A particle in a polyiamond of 23 triangles

·· ·· ▼A ▲B ·· ·· ·· ··
▲C ▼D ▲E ▼F ▲G ▼H ▲I ▼J
▼K ▲L ▼M ▲N ▼O ▲P ▼Q ▲R
·· ▼S ▲T ▼U ▲V ▼W ·· ··

These equilateral triangles of side 1 are joined along their common edges. Bound the lowest eigenvalue λ₁ of the continuum −∇² with hard walls. How much must be known about the higher levels?

Bounds are rounded outwards (lower ones down, upper ones up), and the tabulated levels μ are rounded down and Ritz values up. Gaps come from the printed bounds.

The area is 23√3/4, so Faber–Krahn gives λ₁ ≥ 1.824. Along the three lattice directions, chord lengths ℓ are at most (4, 4, 3) in F, G, O and P; (4, 3, 3) in E, L, M, N and W; (3, 3, 3) in S, T, U and V. Each chord costs at least π²/ℓ², |∇ψ|² is 2/3 of the three squared derivatives' sum, and no triangle, listed or not, has a smaller Σ1/ℓ² than the first, so λ₁ ≥ (2π²/3)(1/16 + 1/16 + 1/9) ≥ 1.553.

Crouzeix–Raviart functions are linear on each triangle and match only at edge midpoints. Their lowest level μ obeys μu = 16u − 4s, where s sums u over the other edges of an edge's two triangles. By Collatz–Wielandt, the largest s/u for any positive u on the 27 inner edges bounds μ from below:

edge | u | s | s/u ≤
AB | 13 | 44 | 3.385
BF | 44 | 13 + 69 + 72 = 154 | 3.500
CD | 18 | 15 + 47 = 62 | 3.445
CK | 15 | 18 + 34 = 52 | 3.467
DE | 47 | 18 + 69 + 78 = 165 | 3.511
EF | 69 | 44 + 47 + 78 + 72 = 241 | 3.493
EM | 78 | 47 + 69 + 68 + 89 = 273 | 3.500
FG | 72 | 44 + 69 + 54 + 85 = 252 | 3.500
GH | 54 | 72 + 85 + 32 = 189 | 3.500
GO | 85 | 72 + 54 + 93 + 79 = 298 | 3.506
HI | 32 | 54 + 20 + 38 = 112 | 3.500
IJ | 20 | 32 + 38 = 70 | 3.500
IQ | 38 | 32 + 20 + 54 + 27 = 133 | 3.500
KL | 34 | 15 + 68 + 36 = 119 | 3.500
LM | 68 | 78 + 34 + 36 + 89 = 237 | 3.486
LS | 36 | 34 + 68 + 22 = 124 | 3.445
MN | 89 | 78 + 68 + 93 + 74 = 313 | 3.517
NO | 93 | 85 + 89 + 74 + 79 = 327 | 3.517
NU | 74 | 89 + 93 + 39 + 39 = 260 | 3.514
OP | 79 | 85 + 93 + 54 + 45 = 277 | 3.507
PQ | 54 | 38 + 79 + 45 + 27 = 189 | 3.500
PW | 45 | 79 + 54 + 24 = 157 | 3.489
QR | 27 | 38 + 54 = 92 | 3.408
ST | 22 | 36 + 39 = 75 | 3.410
TU | 39 | 74 + 22 + 39 = 135 | 3.462
UV | 39 | 74 + 39 + 24 = 137 | 3.513
VW | 24 | 45 + 39 = 84 | 3.500

So μ ≥ 16 − 4×313/89 = 172/89, from MN. Liu's bound 1/λ₁ ≤ 1/μ + (0.1893h)² allows for what such functions miss on triangles of side h. With h = 1 it gives λ₁ ≥ 1.807. From above, take a continuous piecewise linear ψ with these values on the lattice with h = 1/2, where dots lie on the wall:

         ·   ·   ·
           ·   1   ·
     ·   ·   ·   5   ·   ·   ·   ·   ·
   ·   5   8  12  12   9   6   2   ·
 ·   4  11  16  19  17  12   6   ·
   ·   8  15  20  20  16   9   3   ·
     ·   8  15  17  15   9   ·   ·   ·
       ·   6   9   9   6   ·
         ·   ·   ·   ·   ·

With Σψ² = 4300 and Σψψ′ = 11092 over neighbouring pairs, λ₁ ≤ 32(12900 − 11092)/(12900 + 11092) ≤ 2.412. On finer meshes, the same two methods give:

h | edges | μ | lower | upper | gap/upper | time
1/2 | 123 | 2.1625 | 2.121 | 2.403 | 12% | 10 ms
1/4 | 522 | 2.221 | 2.210 | 2.302 | 4.0% | 20 ms
1/8 | 2148 | 2.242 | 2.239 | 2.271 | 1.4% | 50 ms
1/16 | 8712 | 2.2499 | 2.249 | 2.261 | 0.53% | 0.4 s (also bounding λ₂ to λ₅)

The finest mesh also proves λ₂ ≥ ρ = 4.78. For a normalized trial state u of energy Λ < ρ and a field σ with div σ = −Λu, let η² = ∫|σ − ∇u|². Lehmann–Goerisch gives 1/λ₁ ≤ 1/Λ + ρη²/(Λ²(ρ − Λ)).

degree | triangles | η² | lower | upper Λ | gap/upper | time
2 | 92 | 0.0183 | 2.233 | 2.2681 | 1.5% | 10 ms
4 | 92 | 0.0041 | 2.2495 | 2.2573 | 0.35% | 10 ms
2 | 180, graded | 0.00302 | 2.2517 | 2.2575 | 0.26% | 10 ms
4 | 268, graded | 2.03×10⁻⁵ | 2.254659 | 2.254698 | 0.0017% | 30 ms

Keep degree 4 without grading, whose lowest Ritz values are 2.2573, 4.796, 6.392 and 8.126. With n states, ρ must bound level n + 1 and exceed the n-th of these.

n | source of ρ | ρ | λ₁ ≥ | gap/2.2573
1 | two equal discs (Krahn–Szegő) | 3.64 | 2.246 | 0.50%
1 | h = 1/2 | 4.39 | 2.2488 | 0.38%
1 | h = 1/4 | 4.67 | 2.2493 | 0.35%
1 | h = 1/16 | 4.78 | 2.2495 | 0.35%
2 | h = 1/16 | 6.35 | 2.2509 | 0.28%
4 | h = 1/16 | 9.91 | 2.2519 | 0.24%